Ground-state bootstrap of a chain of quartic oscillators

On the whole of ℝ³, with ħ = 1, H = 0.5p_x² + 0.5p_y² + p_z² + V and
  V = (x² + y² + z²) + 0.5(x⁴ + y⁴ + z⁴) + 2[(x − y)² + (y − z)²] + 0.25(x + y + z).
Bound the ground energy E₀ on both sides.

Bounds, including derived ones, are rounded outwards (lower ones down, upper ones up). Widths, growth factors and percentages come from the printed numbers, and keep two significant digits.

Expanded, V = 0.5x⁴ + 0.5y⁴ + 0.5z⁴ + 3x² − 4xy + 5y² − 4yz + 3z² + 0.25x + 0.25y + 0.25z. The partial derivatives of V are
  V_x = 2x³ + 6x − 4y + 0.25
  V_y = 2y³ − 4x + 10y − 4z + 0.25
  V_z = 2z³ − 4y + 6z + 0.25
Stationarity, ⟨[H, O]⟩ = 0, gives
  O = xp_x: ⟨p_x²⟩ = 2⟨x⁴⟩ + 6⟨x²⟩ − 4⟨xy⟩ + 0.25⟨x⟩
  O = yp_y: ⟨p_y²⟩ = 2⟨y⁴⟩ − 4⟨xy⟩ + 10⟨y²⟩ − 4⟨yz⟩ + 0.25⟨y⟩
  O = zp_z: ⟨p_z²⟩ = ⟨z⁴⟩ − 2⟨yz⟩ + 3⟨z²⟩ + 0.125⟨z⟩
  O = p_x: 2⟨x³⟩ + 6⟨x⟩ − 4⟨y⟩ + 0.25 = 0
  O = p_y: 2⟨y³⟩ − 4⟨x⟩ + 10⟨y⟩ − 4⟨z⟩ + 0.25 = 0
So E₀ = ⟨ε⟩, with ε = 1.5x⁴ + 1.5y⁴ + 1.5z⁴ + 6x² − 8xy + 10y² − 8yz + 6z² + 0.375x + 0.375y + 0.375z.

Every state has ⟨O†O⟩ ≥ 0, and the ground state also has ⟨O†[H, O]⟩ ≥ 0, as O cannot lower its energy. For O = ∂_x + W, with a polynomial W, these are ⟨P⟩ ≥ 0 and ⟨N⟩ ≥ 0, where
  P = xV_x + W² − W_x, N = ½V_xx − 2WV_x + 0.5W_x² + 0.5W_y² + W_z², and likewise in the other variables, with their own ⟨p²⟩ from above as the first term of P.

From below:
  O = ∂_x + 0.14 + 2.4x − 0.76y − 0.08z − 0.07x² − 0.02y² − 0.01z²: P₁ = 2.0049x⁴ + 0.0028x²y² + 0.0014x²z² + 0.0004y⁴ + 0.0004y²z² + 0.0001z⁴ − 0.336x³ + 0.1064x²y + 0.0112x²z − 0.096xy² − 0.048xz² + 0.0304y³ + 0.0032y²z + 0.0152yz² + 0.0016z³ + 11.7404x² − 7.648xy − 0.384xz + 0.572y² + 0.1216yz + 0.0036z² + 1.062x − 0.2128y − 0.0224z − 2.3804
  O = ∂_y + 0.14 − 0.76x + 3y − 0.62z − 0.02x² − 0.06y² − 0.02z²: P₂ = 0.0004x⁴ + 0.0024x²y² + 0.0008x²z² + 2.0036y⁴ + 0.0024y²z² + 0.0004z⁴ + 0.0304x³ − 0.12x²y + 0.0248x²z + 0.0912xy² + 0.0304xz² − 0.36y³ + 0.0744y²z − 0.12yz² + 0.0248z³ + 0.572x² − 8.56xy + 0.9424xz + 18.9832y² − 7.72yz + 0.3788z² − 0.2128x + 1.21y − 0.1736z − 2.9804
  O = ∂_z + 0.09 − 0.08x − 0.62y + 1.8z − 0.01y² − 0.04z²: P₃ = 0.0001y⁴ + 0.0008y²z² + 1.0016z⁴ + 0.0016xy² + 0.0064xz² + 0.0124y³ − 0.036y²z + 0.0496yz² − 0.144z³ + 0.0064x² + 0.0992xy − 0.288xz + 0.3826y² − 4.232yz + 6.2328z² − 0.0144x − 0.1116y + 0.529z − 1.7919
  ε − 0.5P₁ − 0.5P₂ − P₃ = 0.49735x⁴ − 0.0026x²y² − 0.0011x²z² + 0.4979y⁴ − 0.0022y²z² + 0.49815z⁴ + 0.1528x³ + 0.0068x²y − 0.018x²z + 0.0008xy² + 0.0024xz² + 0.1524y³ − 0.0028y²z + 0.0028yz² + 0.1308z³ − 0.1626x² + 0.0048xy + 0.0088xz − 0.1602y² + 0.0312yz − 0.424z² − 0.0352x − 0.012y − 0.056z + 4.4723
This equals 4.32 + vᵀGv, where the positive pivots of G's Gaussian elimination show that it is a sum of squares:
  v = (z², y², x², z, y, x, 1), G = [0.49815, −0.0011, −0.00055, 0.0654, 0.0014, 0.0012, −0.224; −0.0011, 0.4979, −0.0013, −0.0014, 0.0762, 0.0004, −0.105; −0.00055, −0.0013, 0.49735, −0.009, 0.0034, 0.0764, −0.0905; 0.0654, −0.0014, −0.009, 0.024, 0.0156, 0.0044, −0.028; 0.0014, 0.0762, 0.0034, 0.0156, 0.0498, 0.0024, −0.006; 0.0012, 0.0004, 0.0764, 0.0044, 0.0024, 0.0184, −0.0176; −0.224, −0.105, −0.0905, −0.028, −0.006, −0.0176, 0.1523], pivots ≈ 0.50, 0.50, 0.50, 0.015, 0.022, 0.0039, 0.0060
Hence E₀ ≥ 4.32.

From above:
  O = ∂_x + 2.81x − 0.024y + 0.058z: N₄ = −11.24x⁴ + 0.096x³y − 0.232x³z − 30.72x² + 22.768xy − 0.696xz − 0.192y² + 0.464yz − 1.405x + 0.012y − 0.029z + 6.951702
  O = ∂_y − 0.024x + 3.42y − 0.099z: N₅ = 0.096xy³ − 13.68y⁴ + 0.396y³z − 0.192x² + 27.84xy − 0.984xz − 65.4y² + 29.34yz − 0.792z² + 0.012x − 1.71y + 0.0495z + 10.858289
  O = ∂_z + 0.058x − 0.099y + 2.05z: N₆ = −0.232xz³ + 0.396yz³ − 8.2z⁴ + 0.464xy − 0.696xz − 0.792y² + 17.588yz − 21.6z² − 0.029x + 0.0495y − 1.025z + 7.2090825
  −ε − 0.185N₄ − 0.156N₅ − 0.262N₆ + 0.041V_x + 0.04V_y + 0.038V_z = 0.5794x⁴ − 0.01776x³y + 0.04292x³z − 0.014976xy³ + 0.060784xz³ + 0.63408y⁴ − 0.061776y³z − 0.103752yz³ + 0.6484z⁴ + 0.082x³ + 0.08y³ + 0.076z³ − 0.286848x² − 0.676688xy + 0.464616xz + 0.445424y² − 1.270936yz − 0.217248z² − 0.023349x − 0.039429y − 0.040807z − 4.838987569
This is −5.2 plus a sum of squares, whose exact Gram matrix has size 10.
Hence E₀ ≤ 5.2.

Give weight 1 to x, y and z and weight 2 to each momentum. Both conditions, for all O up to a total weight, and stationarity, for products of two such O, form a semidefinite program in the moments. Its least and greatest ⟨H⟩ bound E₀, and its duals are checked exactly. The width between the bounds is relative to the zero-point energy, E₀ − min V ≈ 4.57.

constraints | free moments | lower | upper | width | seconds
⟨V⟩ with position moments only | 34 | −0.0466 | none | — | 0.03
weight 2, without ⟨O†[H, O]⟩ ≥ 0 | 28 | 4.36 | none | — | 0.04
weight 2 (13 operators) | 46 | 4.36 | 4.75 | 0.085 | 0.09
weight 3 (32 operators) | 134 | 4.52327 | 4.5289 | 0.0012 | 1
weight 4 (71 operators) | 263 | 4.52353541 | 4.5235454 | 2.2×10⁻⁶ | 23

Trial states give E₀ ≤ 4.71 (Hartree product) and E₀ ≤ 4.52353585 (24 oscillator states a variable). The bootstrap's upper bound passes the first at weight 3.

With constraints left out at weight 3, each bound's distance from the opposite end of the best interval, [4.52353541, 4.52353585], grows by the factor in brackets:

restriction | lower | upper
no O above weight 2 mixes variables | 4.5224 (×4.3) | 4.5313 (×1.4)
⟨O†O⟩ only without momenta | 3.06 (×5500) | 4.66 (×25)
⟨O†[H, O]⟩ ≥ 0 only to weight 2, stationarity kept | 4.36 (×620) | 4.75 (×42)
⟨O†O⟩ only to weight 2 | 4.36 (×620) | 4.75 (×42)
no O of weight 3 acts on z | 4.441 (×310) | 4.621 (×18)

The same constraints bound other means. The further columns are uncertified.

mean of | certified at weight 3 | a loose optimum at weight 2, without ⟨O†[H, O]⟩ ≥ 0 | Hartree product state
x | [−0.0783, −0.0771] | −0.074 | −0.080
y | [−0.0779, −0.0767] | −0.073 | −0.080
z | [−0.0744, −0.0728] | −0.069 | −0.076
x² | [0.2126, 0.2137] | 0.23 | 0.19
y² | [0.18617, 0.18698] | 0.20 | 0.16
z² | [0.2837, 0.2856] | 0.31 | 0.26
xy | [0.05642, 0.05718] | 0.068 | 0.0065
yz | [0.06170, 0.06269] | 0.077 | 0.0061
xz | [0.02762, 0.02857] | 0.037 | 0.0061

The covariance of x and y is in [0.05032, 0.05127], so they are correlated. The variance of z is at least 0.278, so the dipole sum rule makes its polarizability at least 2 × 0.278² ≥ 0.154. A Gaussian with variances 0.19, 0.15 and 0.26, centred at (−0.08, −0.08, −0.08), gives E₀ ≤ 4.713, above the best upper bound by 4.1% of the zero-point energy.